Delsarte–Yudin bounds for 27 particles on the sphere S² with the flat-topped repulsion exp(−r⁸)

N = 27 classical particles lie on the unit sphere in ℝ³, and r is the chord between two. The energy E sums exp(−r⁸) over all 351 pairs, and E₀ is its minimum. Particles may coincide.

Bounds are rounded outwards (lower ones down, upper ones up). Gaps and the slack on the trial come from the printed bounds, and shares of the slack are rounded so that they add up.

Write exp(−r⁸) as f(t), with t = x·y = 1 − r²/2. The zonal polynomials of S² are P₁ = t, P₂ = (3t² − 1)/2, P₃ = (5t³ − 3t)/2, P₄ = (35t⁴ − 30t² + 3)/8, P₅ = (63t⁵ − 70t³ + 15t)/8, … By the addition theorem, each structure factor S_k = 1 + (2/27) Σ_pairs P_k(t) is a sum of squares. For h = Σ c_k P_k,
E = 364.5 c₀ − 13.5 h(1) + Σ_pairs (f − h) + 13.5 Σ_(k≥1) c_k S_k,
so E₀ ≥ 364.5 c₀ − 13.5 h(1) if h ≤ f and c₁, c₂, … ≥ 0. Numerically f = 0.227 + 0.514 P₁ + 0.446 P₂ + 0.128 P₃ − 0.159 P₄ − 0.221 P₅ − 0.0867 P₆ + … The negative P₄ term rules out h = f.

Linear programs find h, and interval arithmetic proves h ≤ f. The dual optimum (uncertified) gives a particle w partners at each contact point t, and its first negative S_k shows the least degree worth trying next. Up to degree 1 nothing beats h = 0 noticeably.
degree | t (w) with w ≥ 0.01 | f(t) | lower bound | next S_k ≤ −0.002 (k ≤ 30) | seconds
2 | −1 (6.5), 0.28 (19.5) | <10⁻¹², 0.014 | 3.5 | S₃ = −13 | 0.04
3 | −0.682 (10.4), 0.304 (13.7), 1 (1.9) | <10⁻¹², 0.023, 1 | 30.06 | S₄ = −0.59 | 0.05
4 | −0.69 (10.2), 0.29 (13.8), 1 (2) | <10⁻¹², 0.017, 1 | 30.19 | S₇ = −2.1 | 0.06
7 | −0.74 (7.8), −0.418 (3.1), 0.305 (13.2), 1 (2) | <10⁻¹², <10⁻¹², 0.024, 1 | 31.14 | S₁₇ = −1.2 | 0.05
17 | −0.755 (6.7), −0.578 (1.7), −0.402 (2.4), 0.306 (13.2), 1 (2) | <10⁻¹², <10⁻¹², <10⁻¹², 0.024, 1 | 31.19 | S₂₇ = −0.48 | 0.07
27 | −0.758 (6.7), −0.532 (2.3), −0.403 (1.9), 0.306 (13.2), 1 (2) | <10⁻¹², <10⁻¹², <10⁻¹², 0.024, 1 | 31.20 | – | 0.09

The best of 300 descents puts the particles on 8 sites, to within r = 0.02: 3 sites holding 4 and 5 sites holding 3. Between sites t runs from −0.799 to 0.281. Its S_k start 0.14, 0.25, 0.046, 2.9, 10, 2.6. Its verified energy gives 31.20 ≤ E₀ ≤ 34.46. Relative to the upper bound, the gap is 90% at degree 2, 13% at 3, 12% at 4, 9.6% at 7, 9.5% at 17 and 9.5% at 27.

A short certificate is exactly
h = 0.1221 + 0.326 P₁ + 0.311 P₂ + 0.2 P₃ + 0.04 P₇,
with h ≤ f proved on 14 subintervals. It has h(1) = 0.9991 against f(1) = 1, so E₀ ≥ 31.01. Its slack on the trial is 3.45. From unrounded values, the S_k supply 60.4% of that, including S₁ (17.3%), S₂ (31.0%), S₃ (3.6%) and S₇ (8.5%). The table shares out the rest, assigning the trial's pairs to the nearest local minimum of f − h.
t | P₁, P₂, P₃, P₇ | f | h | pairs | share of slack
−0.742 | −0.742, 0.326, 0.092, 0.002 | <10⁻¹² | −4×10⁻⁵ | 90 | 3.2%
−0.421 | −0.421, −0.234, 0.445, −0.038 | <10⁻¹² | −0.0005 | 45 | 0.9%
0.305 | 0.305, −0.36, −0.387, −0.216 | 0.0239 | 0.0235 | 183 | 34.6%
1 | 1, 1, 1, 1 | 1.0000 | 0.9991 | 33 | 0.9%

The same h gives E₀ ≥ 0.06105N² − 0.49955N for every N.
N | lower | trial's sites × occupancy | upper
25 | 25.66 | 7×3 + 2×2 | 28.14
26 | 28.28 | 1×4 + 6×3 + 2×2 | 31.43
27 | 31.01 | 3×4 + 5×3 | 34.46
28 | 33.87 | 4×4 + 4×3 | 37.57
29 | 36.85 | 5×4 + 3×3 | 40.68

Must particles come close? If all pairs have r ≥ r₀, h ≤ f is only needed there, and degree 30 gives E ≥ 31.35 for r₀ = 0.05, E ≥ 32.30 for r₀ = 0.1 and E ≥ 36.32 for r₀ = 0.2. The last exceeds the upper bound, so every ground state has a pair with r < 0.2.